Temple and Schur bounds for Cu₄ as a square

All 4 sites are Cu²⁺ (s = 1/2). H = Σ J Sᵢ·Sⱼ over 4 bonds (model values, cm⁻¹):
J = 40 on 1–4
J = 35 on 2–3
J = 30 on 1–2, 3–4
Bound E(S), the lowest energy of total spin S, and find the ground state's spin.

Bounds are rounded outwards (lower ones down, upper ones up), and the squared elements w and the terms of Schur's sum are rounded up. Errors and differences come from the printed numbers.

With S(…) summing spins, H is H₀ = 30 S(1,3)·S(2,4) plus V = 10 S₁·S₄ + 5 S₂·S₃. If S(1,3) and S(2,4) have spins a and b, H₀ has Kambe's levels ε = −15 a(a+1) − 15 b(b+1) + 15 S(S+1). Piece by piece,
  10 S₁·S₄ ≥ −10×(1/2)×(1/2 + 1) = −7.5
  5 S₂·S₃ ≥ −5×(1/2)×(1/2 + 1) = −3.75
So V ≥ −7.5 − 3.75 = −11.25.

By Weyl, a sector's nth level is at least its nth ε − 11.25; ρ is this bound for n = 2. Its first Kambe state has ⟨H⟩ = η ≥ E, where each bond of V adds J × projection factors × the dot product of the groups it joins. V's squared elements w to other states follow from 6j symbols, and only nonzero ones are listed. Temple gives E ≥ η − Σw/(ρ − η) if η < ρ. The Schur complement gives E ≥ L if L < ρ and Σ w/(ε − 11.25 − L) ≤ η − L.

S = 1, 3 multiplets: (a, b) = (1, 1) at ε = −30, (0, 1) at 0, (1, 0) at 0.
  η = −30 + 10×(1/2)×(1/2)×(−1) + 5×(1/2)×(1/2)×(−1) = −33.75, and ρ = −11.25.
  To (0, 1) at 0: w = (10 − 5)²×1/8 = 3.125
  To (1, 0) at 0: w = (10 − 5)²×1/8 = 3.125
  Temple: E ≥ −33.75 − 6.25/22.5 ≥ −34.028.
  Schur: L = −34.025 works, as 3.125/22.775 + 3.125/22.775 ≤ 0.13722 + 0.13722 = 0.27444 ≤ 0.275.

S = 0, 2 multiplets: (a, b) = (1, 1) at ε = −60, (0, 0) at 0.
  η = −60 + 10×(1/2)×(1/2)×(−2) + 5×(1/2)×(1/2)×(−2) = −67.5, and ρ = −11.25.
  To (0, 0) at 0: w = (10 + 5)²×3/16 < 42.19
  Temple: E ≥ −67.5 − 42.19/56.25 ≥ −68.251.
  Schur: L = −68.241 works, as 42.19/56.991 ≤ 0.7403 ≤ 0.741.

Diagonalization certifies −33.9570 ≤ E(1) ≤ −33.9569. Errors from that upper end, relative to η − E ≈ −33.75 + 33.9569 = 0.2069, with Schur and Ritz keeping the lowest Kambe states exactly:
  Weyl: ≥ −41.25 (3525%)
  Temple: ≥ −34.028 (34%)
  1 state: ≥ −34.025 (33%), ≤ −33.75 (100%)
Second-order perturbation theory, −33.75 − 3.125/30 − 3.125/30 ≈ −33.9583, is too low by 0.68% of η − E.

For other spins Weyl gives E(2) ≥ 18.75 from (1, 1). So S = 0 is lowest, by between −33.957 + 67.5 = 33.543 and −33.9569 + 68.241 = 34.2841 cm⁻¹.